Raising a lower bound with many small moment matrices: 4 electrons in 4 orbitals of formyl chloride with its O–C bond stretched to 2.05 Å

Formyl chloride (CHClO, SMILES O=CCl), with its O–C bond stretched from 1.18 to 2.05 Å. We keep 4 electrons in 4 localized RHF/cc-pVDZ orbitals, and freeze the other 28. Filled in the mean field: 1 = σ(O–C), 2 = p(O). Empty: 3 = p(C), 4 = σ*(O–C).

Let a_p and b_p remove an up and a down electron from orbital p, and E_pq = a_p†a_q + b_p†b_q. Then H = Σ h_pq E_pq + ½ Σ (pq|rs) (E_pq E_rs − δ_qr E_ps) is defined by these rounded integrals, with h_pq = h_qp and (pq|rs) = (qp|rs) = (rs|pq). Any others are set to zero. That can drop small repulsion integrals, apart from their mean field, which we add to h. With that and the rounding, this H is only a model of the active space. Energies are in millihartree.
h11 = −1919, h22 = −1936, h33 = −1373, h44 = −1879, h14 = −157, h23 = 47
(11|11) = 616, (11|22) = 357, (11|33) = 503, (11|44) = 432, (22|22) = 764, (22|33) = 250, (22|44) = 659, (33|33) = 566, (33|44) = 308, (44|44) = 711
(12|12) = 8, (13|13) = 66, (14|14) = 101, (23|23) = 14, (24|24) = 35, (34|34) = 11
(11|14) = −92, (11|23) = 17, (22|14) = 131, (22|23) = −70, (33|14) = −104, (33|23) = 33, (44|14) = 114, (44|23) = −49
(12|13) = 12, (12|24) = 13, (12|34) = −6, (13|24) = −2, (13|34) = −25, (14|23) = −29, (24|34) = −4

E₀ is the lowest energy of this finite-basis H for 4 electrons with total spin 0. ⟨H⟩ is linear in the moments γ_pq = ⟨E_pq⟩ and Γ(pq|rs) = ⟨E_pq E_rs⟩ − δ_qr γ_ps, the spin-free one- and two-electron reduced density matrices (RDMs). As H is real, we can take the state to be real, with γ_pq = γ_qp and Γ(pq|rs) = Γ(rs|pq) = Γ(qp|sr). Minimizing ⟨H⟩ over all values of the moments that meet a chosen set of necessary conditions is a semidefinite program, and gives a lower bound (the variational 2-RDM method, or bootstrap).

Our operators are the excitations E_pq, the triplet excitations M_pq = √6 b_p†a_q, the singlet pairs S_pq = b_q a_p + b_p a_q, the triplet pairs T_pq = √6 a_q a_p, the hole pairs S† and T†, and c_p = √2 a_p and c†. The square roots only clear fractions. Averaging a state over all directions of its spin leaves γ and Γ unchanged, so we always do so, for trial states too. Then γ and Γ determine the averages of our operators' products. Normal ordering gives
⟨E_pq†E_rs⟩ = δ_pr γ_qs + Γ(qp|rs)
⟨M_pq†M_rs⟩ = 3δ_pr γ_qs − Γ(qp|rs) − 2Γ(qs|rp)
⟨S_pq†S_rs⟩ = Γ(pr|qs) + Γ(ps|qr)
⟨T_pq†T_rs⟩ = Γ(pr|qs) − Γ(ps|qr)
For holes, add 2δ_pq w_rs + 2δ_rs w_pq − δ_ps w_rq − δ_rq w_ps to each Γ(pq|rs), where w = δ − γ.

The N-representability conditions that we impose are:
- Sum rules, two for the number of electrons and one for the total spin: R = Σ γ_pp − 4, R_pq = Σ_r Γ(pq|rr) − 3γ_pq and V_pq = Σ_r Γ(pr|rq) are zero.
- Box bounds: 0 ≤ γ_pp ≤ 2, 0 ≤ Γ(pp|qq) ≤ 4, and any other γ is within ±1 and Γ within ±2.
- ⟨A†A⟩ ≥ 0 for each single operator A above.
- The square O†O has ⟨O†O⟩ ≥ 0 for every real combination O of the operators in a chosen basis, so that their moment matrix ⟨A†B⟩ is positive semidefinite. It has a block for each type of operator, and the constant 1 counts as type E. Complete blocks give the P (S, T), Q (S†, T†) and G (E, M) conditions.

This H is small enough to diagonalize, so we do that first. To make a trial state, we take the main kets of the exact lowest state, and optimize and round their amplitudes. This trial state, which we don't normalize, gives an upper bound. In its kets, pq creates the singlet pair a_p†b_q† + a_q†b_p†, and pp creates a_p†b_p†.
ψ = 50|11 22⟩ + 25|11 23⟩ + 22|14 23⟩ + 9|13 24⟩ − 8|11 44⟩ + 7|14 22⟩ − 5|22 44⟩ − 4|22 33⟩ − 4|23 44⟩ − 3|11 33⟩ + 3|33 44⟩
Its energy is U ≈ −4980.932, and its correlation energy, counted from its first ket, is 63. The orbitals hold 1.68, 1.47, 0.52 and 0.33 electrons. By the gap we mean U minus the lower bound, and by a gain or loss a rise or fall of the lower bound. We also solve with complete blocks beforehand, and use that bound and E₀ to judge our progress and decide when to stop.

We start with these operators in the basis:
Complete blocks: S†, T†
The bound is then −5499.

Small matrices are cheaper than large ones, so instead of enlarging that basis we now choose small sets of operators of one type, and require each set's own moment matrix to be positive semidefinite. Sets may overlap. A step can start a new set, extend one, or merge two, and its cost is the number of new entries below the diagonal. At each step we look for moves that would rule out the current minimizer, and shortlist them by cheap estimates that use ψ. We try each candidate by solving again, and keep the one that gains most for its cost. Those that we show or work through are picked afterwards: the best of each sort of move, and a random sample of the others. Choices are made before rounding, and ties or very near ties are broken arbitrarily. Gains, losses and computed bounds follow from the rounded gaps, so a very small gain or loss shows as zero. Moments, matrix entries, weights and other diagnostics are each rounded from unrounded values, so they can disagree in the last digits, or show as zero when small. Numbers are computed in floating point unless they are called proved. Proved bounds are rounded outwards, and the windows between them come from the printed numbers, as do percentages. By the minimizer we mean the optimal moments, taken near their analytic centre if they aren't unique.

Steps 1 to 11, showing only what we keep:
step | gap | choice | cost | gain
1 | 518 | start {E14, E33, E44} | 3 | 65
2 | 453 | start {M32, M33} | 1 | 54
3 | 399 | add E11 to {E14, E33, E44} | 3 | 80
4 | 319 | add the constant to {E11, E14, E33, E44} | 4 | 134
5 | 185.1 | add E23 to {1, E11, E14, E33, E44} | 5 | 79.6
6 | 105.5 | start {M22, M33} | 1 | 10.3
7 | 95.2 | add E41 to {1, E11, E14, E23, E33, E44} | 6 | 36.6
8 | 58.6 | start {S14, S33} | 1 | 13.0
9 | 45.6 | start {S13, S34} | 1 | 2.3
10 | 43.3 | add E32 to {1, E11, E14, E23, E33, E41, E44} | 7 | 17.1
11 | 26.15 | add S11 to {S14, S33} | 2 | 3.61

The dual solution is a certificate: it writes ⟨H⟩ as the bound plus nonnegative terms, such as weighted squares. A term's slack is its value in ψ, so the slacks add up to the gap and show where the bound, or ψ, falls short. In a tight certificate, an operator's square can therefore have a large weight only if the operator nearly annihilates ψ. A certificate's split into squares isn't unique, so squares that we quote in different places can come from different splits.

Step 12. The gap is 22.54. We try 18 candidates, and show 7.
Slack in each block or other part of the certificate, leaving out any that rounds to zero: single operators 1.7, E 3.3, M 0.7, S 1.0, S† 9.2, T† 6.6.
Terms with most slack, taking at most one from each block: the square of S11† + 0.54 S14† + 0.54 S44† + 0.51 S22† + … with weight 18 has 5; the square of T14† − 0.05 T23† with weight 39 has 3.7.
The off-diagonal moments that lower the minimizer's energy most, relative to ψ, are Γ(11|14) = 0.51 (0.45 in ψ; coefficient −184 in ⟨H⟩, counting every term with this moment), Γ(14|44) = −0.11 (−0.06 in ψ; coefficient 228 in ⟨H⟩) and Γ(14|14) = −0.24 (−0.17 in ψ; coefficient 101 in ⟨H⟩).
The minimizer has Γ(34|34) = −0.53 (0.02 in ψ; coefficient 11 in ⟨H⟩), Γ(33|33) = 0.01 and Γ(44|44) = 0.09. For O = S33 + 0.9 S44,
⟨O†O⟩ = 2Γ(33|33) + 1.62Γ(44|44) + 3.6Γ(34|34) = 0.02 + 0.15 − 1.91 = −1.74, against 0.16 in ψ.
candidate | a violated O | ⟨O†O⟩ | in ψ | cost | gain
add S44 to {S11, S14, S33} | S33 + 0.9 S44 | −1.7 | 0.16 | 3 | 2.15
start {E24, E34, E43} | E24 − 0.8 E43 − 0.6 E34 | −0.79 | 0.72 | 3 | 0.70
start {E34, E43} | E34 + 0.8 E43 | −0.16 | 0.81 | 1 | 0.07
start {M24, M34, M43} | M43 − 0.9 M34 + 0.6 M24 | −2.8 | 2.0 | 3 | 0.91
start {M34, M42, M43} | M34 − 0.9 M43 + 0.5 M42 | −3.3 | 1.2 | 3 | 1.35
start {M34, M43} | M34 − 0.8 M43 | −1.5 | 1.0 | 1 | 0.74
start {S33, S44} | S33 + 0.9 S44 | −1.7 | 0.16 | 1 | 1.77
We start {S33, S44}.

Step 13. The gap is 20.77. We try 19 candidates, and show 7.
The minimizer has Γ(23|23) = −0.153 (−0.06 in ψ; coefficient 14 in ⟨H⟩), Γ(22|22) = 0.87 and Γ(33|33) = 0.013. For O = S33 + 0.2 S22,
⟨O†O⟩ = 2Γ(33|33) + 0.08Γ(22|22) + 0.8Γ(23|23) = 0.026 + 0.070 − 0.122 = −0.026, against 0.054 in ψ.
candidate | a violated O | ⟨O†O⟩ | in ψ | cost | gain
merge {S11, S14, S33} and {S33, S44} | S33 + 0.7 S44 + 0.2 S11 | −0.10 | 0.069 | 2 | 0.38
add S22 to {S11, S14, S33} | S33 + 0.2 S22 | −0.026 | 0.054 | 3 | 1.35
add S23 to {S11, S14, S33} | S33 + 0.2 S23 | −0.031 | 0.036 | 3 | 0.70
start {E13, E31} | E13 + 0.1 E31 | −0.0082 | 0.016 | 1 | 0.23
start {E24, E42, E43} | E24 − 0.6 E43 + 0.3 E42 | −0.20 | 0.18 | 3 | 0.26
start {S12, S24} | S24 − 0.1 S12 | −0.017 | 0.033 | 1 | 0.26
start {S22, S33} | S33 + 0.2 S22 | −0.026 | 0.054 | 1 | 0.15
We add S22 to {S11, S14, S33}.

Step 14. The gap is 19.42. We try 18 candidates, and show 6.
candidate | a violated O | ⟨O†O⟩ | in ψ | cost | gain
merge {S33, S44} and {S11, S14, S22, S33} | S33 + 0.8 S44 + 0.3 S11 + 0.2 S22 − 0.1 S14 | −0.19 | 0.041 | 3 | 0.70
add S24 to {S13, S34} | S24 − 0.4 S34 | −0.083 | 0.031 | 2 | 0.29
add S11 to {S33, S44} | S33 + 0.7 S44 + 0.2 S11 | −0.12 | 0.069 | 2 | 0.38
add S22 to {S33, S44} | S33 + 0.5 S44 + 0.1 S22 | −0.034 | 0.046 | 2 | 0.17
start {E24, E42} | E24 + 0.1 E42 | −0.0086 | 0.020 | 1 | 0.05
start {S24, S34} | S24 − 0.4 S34 | −0.083 | 0.031 | 1 | 0.29
We start {S24, S34}.

Step 15. The gap is 19.13. We try 18 candidates, and show 7.
candidate | a violated O | ⟨O†O⟩ | in ψ | cost | gain
merge {S33, S44} and {S11, S14, S22, S33} | S33 + S44 + 0.3 S11 − 0.2 S14 + 0.2 S22 | −0.27 | 0.018 | 3 | 0.66
add S11 to {S33, S44} | S33 + 0.9 S44 + 0.2 S11 | −0.14 | 0.085 | 2 | 0.38
add S22 to {S33, S44} | S33 + 0.6 S44 + 0.2 S22 | −0.052 | 0.054 | 2 | 0.20
start {E12, E24} | E24 − 0.2 E12 | −0.013 | 0.046 | 1 | 0.13
start {E13, E24, E43} | E24 − 0.9 E13 − 0.2 E43 | −0.18 | 0.082 | 3 | 0.83
start {M14, M23, M44} | M23 + 0.8 M14 − 0.3 M44 | −0.14 | 0.11 | 3 | 0.37
start {M23, M41} | M23 + 0.15 M41 | −0.029 | 0.046 | 1 | 0.10
We start {E13, E24, E43}.

Step 16. The gap is 18.30. We try 18 candidates, and show 7.
The minimizer has Γ(24|34) = 0.096 (−0.08 in ψ; coefficient −8 in ⟨H⟩), Γ(24|42) = −0.352 (−0.30 in ψ; coefficient 35 in ⟨H⟩), γ22 = 1.43, γ23 = 0.53, γ33 = 0.55, γ44 = 0.368, Γ(24|24) = −0.13, Γ(24|43) = −0.03 and Γ(34|43) = 0.01. For O = E24 − 0.4 E43 + 0.3 E42,
⟨O†O⟩ = [γ44 + Γ(24|42)] + 0.16[γ33 + Γ(34|43)] + 0.09[γ22 + Γ(24|42)] − 0.8Γ(24|34) + 0.6Γ(24|24) − 0.24[γ23 + Γ(24|43)] = 0.016 + 0.090 + 0.097 − 0.077 − 0.078 − 0.120 = −0.072, against 0.089 in ψ.
candidate | a violated O | ⟨O†O⟩ | in ψ | cost | gain
merge {S33, S44} and {S11, S14, S22, S33} | S33 + 0.9 S44 + 0.3 S11 + 0.2 S22 − 0.1 S14 | −0.23 | 0.034 | 3 | 0.51
add E42 to {E13, E24, E43} | E24 − 0.4 E43 + 0.3 E42 | −0.072 | 0.089 | 3 | 0.53
add S11 to {S33, S44} | S33 + 0.8 S44 + 0.2 S11 | −0.13 | 0.076 | 2 | 0.27
add S14 to {S33, S44} | S33 + 0.7 S44 + 0.3 S14 | −0.056 | 0.10 | 2 | 0.12
add S13 to {S24, S34} | S24 + 0.8 S13 − 0.8 S34 | −0.022 | 0.018 | 2 | 0.01
start {E12, E42, E43} | E12 − 0.8 E43 + 0.7 E42 | −0.055 | 0.18 | 3 | 0.38
start {E24, E42, E43} | E24 − 0.4 E43 + 0.3 E42 | −0.072 | 0.089 | 3 | 0.51
We add E42 to {E13, E24, E43}.

Step 17. The gap is 17.77. We try 18 candidates, and show 7.
The minimizer has Γ(14|32) = −0.09 (0.03 in ψ; coefficient −58 in ⟨H⟩). For A = S24, B = S13 and C = S34,
⟨A†A⟩ = Γ(22|44) + Γ(24|42) = 0.025
⟨A†B⟩ = Γ(12|34) + Γ(14|32) = 0.036, ⟨B†B⟩ = Γ(11|33) + Γ(13|31) = 0.21
⟨A†C⟩ = Γ(23|44) + Γ(24|43) = 0.096, ⟨B†C⟩ = Γ(13|34) + Γ(14|33) = 0.279, ⟨C†C⟩ = Γ(33|44) + Γ(34|43) = 0.36
So O = A + 0.8B − 0.8C has ⟨O†O⟩ = −0.063, against 0.018 in ψ.
candidate | a violated O | ⟨O†O⟩ | in ψ | cost | gain
merge {S33, S44} and {S11, S14, S22, S33} | S33 + 0.9 S44 + 0.3 S11 + 0.2 S22 − 0.1 S14 | −0.22 | 0.034 | 3 | 0.43
add E12 to {E13, E24, E42, E43} | E12 − 0.8 E43 + 0.7 E42 | −0.073 | 0.18 | 4 | 1.04
add S11 to {S33, S44} | S33 + 0.8 S44 + 0.2 S11 | −0.13 | 0.076 | 2 | 0.23
add S23 to {S11, S14, S22, S33} | S33 + 0.4 S23 − 0.2 S22 | −0.026 | 0.070 | 4 | 0.35
add S13 to {S24, S34} | S24 + 0.8 S13 − 0.8 S34 | −0.063 | 0.018 | 2 | 0.11
start {E12, E42, E43} | E12 − 0.8 E43 + 0.7 E42 | −0.073 | 0.18 | 3 | 0.56
start {S23, S33} | S33 + 0.2 S23 | −0.0084 | 0.036 | 1 | 0.04
We add E12 to {E13, E24, E42, E43}.

Step 18. The gap is 16.73. We try 18 candidates, and show 6.
Terms with most slack: the square of E33 + 0.91 E11 − 0.79 E14 − 1.81 + … with weight 224 has 3.5; the square of E12 − 0.79 E43 + 0.73 E42 − 0.57 E13 + … with weight 12 has 2.6.
The minimizer has Γ(12|34) = 0.10 (0.03 in ψ; coefficient −12 in ⟨H⟩) and Γ(23|44) = 0.05 (0.10 in ψ; coefficient −98 in ⟨H⟩). For A = S13, B = S24 and C = S34,
⟨A†A⟩ = Γ(11|33) + Γ(13|31) = 0.194
⟨A†B⟩ = Γ(12|34) + Γ(14|32) = 0.038, ⟨B†B⟩ = Γ(22|44) + Γ(24|42) = 0.016
⟨A†C⟩ = Γ(13|34) + Γ(14|33) = 0.265, ⟨B†C⟩ = Γ(23|44) + Γ(24|43) = 0.030, ⟨C†C⟩ = Γ(33|44) + Γ(34|43) = 0.362
So O = A − 0.8B − 0.7C has ⟨O†O⟩ = −0.017, against 0.059 in ψ.
candidate | a violated O | ⟨O†O⟩ | in ψ | cost | gain
merge {S33, S44} and {S11, S14, S22, S33} | S33 + S44 + 0.3 S11 + 0.2 S22 − 0.1 S14 | −0.26 | 0.029 | 3 | 0.43
add S24 to {S13, S34} | S13 − 0.8 S24 − 0.7 S34 | −0.017 | 0.059 | 2 | 0.02
add S11 to {S33, S44} | S33 + 0.9 S44 + 0.2 S11 | −0.13 | 0.085 | 2 | 0.23
add S14 to {S33, S44} | S33 + 0.8 S44 + 0.3 S14 | −0.055 | 0.11 | 2 | 0.10
add S13 to {S24, S34} | S13 − 0.8 S24 − 0.7 S34 | −0.017 | 0.059 | 2 | 0.02
start {E13, E31} | E13 + 0.1 E31 | −0.0093 | 0.016 | 1 | 0.14
We merge {S33, S44} and {S11, S14, S22, S33}.

Step 19. The gap is 16.30. We try 14 candidates, and show 8.
The minimizer has Γ(23|32) = 0.48 (0.41 in ψ; coefficient 14 in ⟨H⟩) and Γ(13|24) = −0.02 (−0.07 in ψ; coefficient −4 in ⟨H⟩). For A = M23, B = M44 and C = M41,
⟨A†A⟩ = 3γ33 − 2Γ(22|33) − Γ(23|32) = 0.11
⟨A†B⟩ = −Γ(23|44) − 2Γ(24|43) = −0.01, ⟨B†B⟩ = 3γ44 − 3Γ(44|44) = 0.84
⟨A†C⟩ = −2Γ(13|24) − Γ(14|23) = −0.66, ⟨B†C⟩ = 3γ14 − 3Γ(14|44) = 1.49, ⟨C†C⟩ = 3γ11 − 2Γ(11|44) − Γ(14|41) = 4.16
So O = A − 0.5B + 0.3C has ⟨O†O⟩ = −0.14, against 0.054 in ψ.
candidate | a violated O | ⟨O†O⟩ | in ψ | cost | gain
merge {S13, S34} and {S24, S34} | S13 − 0.8 S24 − 0.7 S34 | −0.023 | 0.059 | 1 | 0.03
add E21 to {E12, E13, E24, E42, E43} | E13 − 0.1 E21 | −0.0054 | 0.017 | 5 | 0.08
add E34 to {E12, E13, E24, E42, E43} | E12 − 0.8 E43 + 0.7 E42 + 0.2 E34 | −0.014 | 0.22 | 5 | 0.23
add S12 to {S24, S34} | S24 + 0.5 S34 − 0.3 S12 | −0.015 | 0.11 | 2 | 0.02
add S13 to {S24, S34} | S13 − 0.8 S24 − 0.7 S34 | −0.023 | 0.059 | 2 | 0.03
start {E13, E21} | E13 − 0.1 E21 | −0.0054 | 0.017 | 1 | 0.06
start {E13, E31} | E13 + 0.1 E31 | −0.0089 | 0.016 | 1 | 0.12
start {M23, M41, M44} | M23 − 0.5 M44 + 0.3 M41 | −0.14 | 0.054 | 3 | 0.38
We start {M23, M41, M44}.

Step 20. The gap is 15.92. We try 18 candidates, and show 7.
Off the diagonal, the energy is lowered most by Γ(14|14) = −0.26 (−0.17 in ψ; coefficient 101 in ⟨H⟩), Γ(14|44) = −0.088 (−0.064 in ψ; coefficient 228 in ⟨H⟩) and Γ(23|33) = −0.11 (−0.03 in ψ; coefficient 66 in ⟨H⟩).
The minimizer has Γ(13|24) = −0.01 (−0.07 in ψ; coefficient −4 in ⟨H⟩) and γ33 = 0.494 (0.515 in ψ). For A = M23, B = M11 and C = M41,
⟨A†A⟩ = 3γ33 − 2Γ(22|33) − Γ(23|32) = 0.147
⟨A†B⟩ = −Γ(11|23) − 2Γ(12|31) = 0.032, ⟨B†B⟩ = 3γ11 − 3Γ(11|11) = 0.78
⟨A†C⟩ = −2Γ(13|24) − Γ(14|23) = −0.624, ⟨B†C⟩ = −3Γ(11|14) = −1.41, ⟨C†C⟩ = 3γ11 − 2Γ(11|44) − Γ(14|41) = 4.26
So O = A + 0.5B + 0.3C has ⟨O†O⟩ = −0.040, against 0.054 in ψ.
candidate | a violated O | ⟨O†O⟩ | in ψ | cost | gain
merge {M32, M33} and {M23, M41, M44} | M23 − 0.5 M44 − 0.3 M33 + 0.3 M41 | −0.14 | 0.054 | 6 | 2.37
merge {S13, S34} and {S24, S34} | S24 + 0.9 S13 − 0.8 S34 | −0.040 | 0.025 | 1 | 0.08
add M11 to {M23, M41, M44} | M23 + 0.5 M11 + 0.3 M41 | −0.040 | 0.054 | 3 | 0.24
add M22 to {M23, M41, M44} | M23 − 0.5 M44 + 0.3 M41 + 0.2 M22 | −0.085 | 0.060 | 3 | 0.49
add M33 to {M23, M41, M44} | M23 − 0.5 M44 − 0.3 M33 + 0.3 M41 | −0.14 | 0.054 | 3 | 1.39
start {E13, E31} | E13 + 0.1 E31 | −0.012 | 0.016 | 1 | 0.26
start {M11, M23, M41} | M23 + 0.5 M11 + 0.3 M41 | −0.040 | 0.054 | 3 | 0.15
We add M33 to {M23, M41, M44}.

Step 21. The gap is 14.53. We try 18 candidates, and show 6.
Slack by part: E 8.2, M 0.8, S 1.2, S† 3.2, T† 1.1.
candidate | a violated O | ⟨O†O⟩ | in ψ | cost | gain
merge {S13, S34} and {S24, S34} | S13 + S24 − 0.9 S34 | −0.079 | 0.025 | 1 | 0.39
add M14 to {M23, M33, M41, M44} | M23 − 0.45 M44 − 0.33 M33 + 0.27 M41 − 0.2 M14 | −0.0038 | 0.046 | 4 | 0.02
add M32 to {M23, M33, M41, M44} | M23 − 0.7 M33 − 0.6 M44 + 0.3 M32 + 0.3 M41 | −0.15 | 0.13 | 4 | 0.98
add S12 to {S13, S34} | S13 − 0.6 S34 − 0.07 S12 | −0.0024 | 0.030 | 2 | 0.05
add S13 to {S24, S34} | S13 + S24 − 0.9 S34 | −0.079 | 0.025 | 2 | 0.39
start {E13, E31} | E13 + 0.1 E31 | −0.013 | 0.016 | 1 | 0.16
We merge {S13, S34} and {S24, S34}.

Step 22. The gap is 14.14. We try 14 candidates, and show 7.
candidate | a violated O | ⟨O†O⟩ | in ψ | cost | gain
merge {M32, M33} and {M23, M33, M41, M44} | M23 − 0.8 M33 − 0.7 M44 + 0.3 M32 + 0.3 M41 | −0.16 | 0.18 | 3 | 0.98
add E21 to {E12, E13, E24, E42, E43} | E13 − 0.1 E21 | −0.0059 | 0.017 | 5 | 0.31
add E31 to {E12, E13, E24, E42, E43} | E13 + 0.1 E31 | −0.016 | 0.016 | 5 | 0.64
add E34 to {E12, E13, E24, E42, E43} | E13 + 0.8 E12 − 0.7 E43 + 0.6 E42 + 0.2 E34 | −0.011 | 0.11 | 5 | 0.18
add M11 to {M23, M33, M41, M44} | M23 + 0.5 M11 + 0.27 M41 − 0.26 M33 | −0.016 | 0.080 | 4 | 0.37
add M32 to {M23, M33, M41, M44} | M23 − 0.8 M33 − 0.7 M44 + 0.3 M32 + 0.3 M41 | −0.16 | 0.18 | 4 | 0.98
start {E13, E31} | E13 + 0.1 E31 | −0.016 | 0.016 | 1 | 0.27
We merge {M32, M33} and {M23, M33, M41, M44}.

Step 23. The gap is 13.16. We try 11 candidates, and show 9.
The minimizer has γ33 = 0.4458 (0.52 in ψ), γ11 = 1.70, Γ(13|13) = −0.153 and Γ(13|31) = −0.4304. For O = E13 + 0.1 E31,
⟨O†O⟩ = [γ33 + Γ(13|31)] + 0.01[γ11 + Γ(13|31)] + 0.2Γ(13|13) = 0.0154 + 0.0127 − 0.0306 = −0.0025, against 0.016 in ψ.
candidate | a violated O | ⟨O†O⟩ | in ψ | cost | gain
merge {M22, M33} and {M23, M32, M33, M41, M44} | M23 − 0.7 M33 − 0.6 M44 − 0.3 M22 + 0.3 M41 + 0.1 M32 | −0.023 | 0.054 | 4 | 0.26
add E21 to {E12, E13, E24, E42, E43} | E13 − 0.4 E24 − 0.1 E21 | −0.0037 | 0.0087 | 5 | 0.14
add E31 to {E12, E13, E24, E42, E43} | E13 − 0.3 E24 + 0.1 E31 | −0.011 | 0.013 | 5 | 0.32
add E34 to {E12, E13, E24, E42, E43} | E13 + 0.8 E12 − 0.76 E43 + 0.57 E42 + 0.1 E34 | −0.0048 | 0.10 | 5 | 0.06
add M11 to {M23, M32, M33, M41, M44} | M23 + 0.4 M11 − 0.4 M33 + 0.3 M41 − 0.3 M44 + 0.1 M32 | −0.024 | 0.069 | 5 | 0.26
add M14 to {M23, M32, M33, M41, M44} | M23 − 0.5 M33 − 0.5 M44 + 0.4 M14 + 0.23 M32 + 0.2 M41 | −0.0066 | 0.056 | 5 | 0.01
add S12 to {S13, S24, S34} | S13 − 0.7 S34 + 0.3 S24 − 0.02 S12 | −0.00012 | 0.024 | 3 | 0.01
start {E13, E31} | E13 + 0.1 E31 | −0.0025 | 0.016 | 1 | 0.01
start {M12, M42, M43} | M12 − 0.8 M43 + 0.4 M42 | −0.012 | 0.27 | 3 | 0.01
We merge {M22, M33} and {M23, M32, M33, M41, M44}.

We stop here, because little is left to gain in this way. We end with 5 sets and 66 entries, for which the bound is −4993.83 and the gap is 12.90:
set | loss if removed
1, E11, E14, E23, E32, E33, E41, E44 | 485
E12, E13, E24, E42, E43 | 4.19
M22, M23, M32, M33, M41, M44 | 3.37
S11, S14, S22, S33, S44 | 17.1
S13, S24, S34 | 1.08
Merging all the sets of each type would take 121 entries and leave a gap of 12.90.

Completing every block, which gives all of P, Q and G, would leave a gap of 11.42. Adding the T1 and T2 conditions as well, ⟨O†O + OO†⟩ ≥ 0 for every cubic O, would leave 2.065.

For a proof in whole numbers, we take the conditions that we chose, and leave out operators or split blocks wherever that loses little. We then search for whole numbers near their sum-of-squares certificate for 10⟨H⟩, by lattice reduction and simulated annealing, having found nothing good enough for 2⟨H⟩ or 4⟨H⟩. Each Gram matrix Z below is given by its lower triangle. It is positive semidefinite, since in Gaussian elimination no pivot is negative, and a zero pivot has only zeros beside it, and so Σ Z_AB ⟨A†B⟩ ≥ 0.

1: 9576
E33: −4641 2463
E11: −4756 2310 2367
E14: 3337 −1802 −1672 1350
E44: −653 143 314 −65 195
E23: −1050 550 515 −387 49 138
E41: 766 −405 −380 295 −27 −94 68
E32: −334 188 168 −144 0 40 −31 16
Pivots: 9576, 214, 4.8, 5.2, 1.3, 2.4, 0.18, 0.06

E13: 218
E12: 146 207
E43: −116 −182 162
E24: −76 50 −56 132
E42: 84 142 −127 53 101
Pivots: 218, 109, 0.65, 12, 0.31

M23: 176
M33: −129 98
M44: −124 94 91
M22: −60 45 43 22
M41: 52 −39 −38 −18 16
M32: 20 −16 −15 −7 6 3
Pivots: 176, 3.4, 0.83, 1.2, 0.007, 0

S33: 428
S44: 11 102
S14: −131 −28 50
S11: 81 23 −31 20
S22: 38 20 −16 11 7
Pivots: 428, 102, 3.9, 0.04, 0.02

S13: 171
S34: −112 78
Pivots: 171, 4.6

S11†: 431
S22†: 9 187
S44†: 82 41 24
S14†: 27 56 17 20
S33†: 84 7 17 6 18
S23†: 60 −16 8 −2 13 13
Pivots: 431, 187, 0.14, 1.6, 1.1, 0.13

S13†: 465
S12†: 165 67
S24†: 134 52 43
Pivots: 465, 8.5, 2.0

T14†: 160
T23†: −58 22
Pivots: 160, 1.0

Sum rules: −8859 R + 182 R11 + 2480 R14 + 3321 R22 − 1356 R23 − 408 R33 + 3312 R44 − 371 V11 − 200 V14 + 177 V22 − 382 V23 + 177 V33 + 69 V44
Subtract the averages of all these from 10⟨H⟩. For example, these coefficients of 10⟨H⟩ split as follows:
γ14: −3140 = 4808 (E) − 228 (M) − 280 (S†) − 7440 (sum rules)
γ23: 940 = −2354 (E) − 456 (M) − 318 (S†) + 4068 (sum rules)
Γ(11|14): −1840 = −4104 (E) − 124 (S) + 108 (S†) + 2280 (sum rules)
Γ(13|31): 660 = 218 (E) + 171 (S) + 465 (S†) − 194 (sum rules)
Γ(14|22): 2620 = 36 (M) + 104 (S†) + 2480 (sum rules)
Γ(14|23): −580 = −476 (E) − 104 (M)
Γ(14|33): −2080 = −4414 (E) + 78 (M) − 224 (S) + 2480 (sum rules)
Γ(22|23): −1400 = 402 (M) − 64 (S†) − 1738 (sum rules)
The remainder is −49960 − 2Γ(34|34), which by the box bounds is at least −49964.
So E₀ ≥ −49964/10. The computed bound was −4993.83, so this shorter proof gives up 2.57.

With the trial state, we have proved −4996.40 ≤ E₀ ≤ −4980.93, a window of 15.47, or 25% of ψ's correlation energy. Our earlier diagonalization gave E₀ ≈ −4981.54, so the lower bound is off by 14.86 and the upper by 0.61.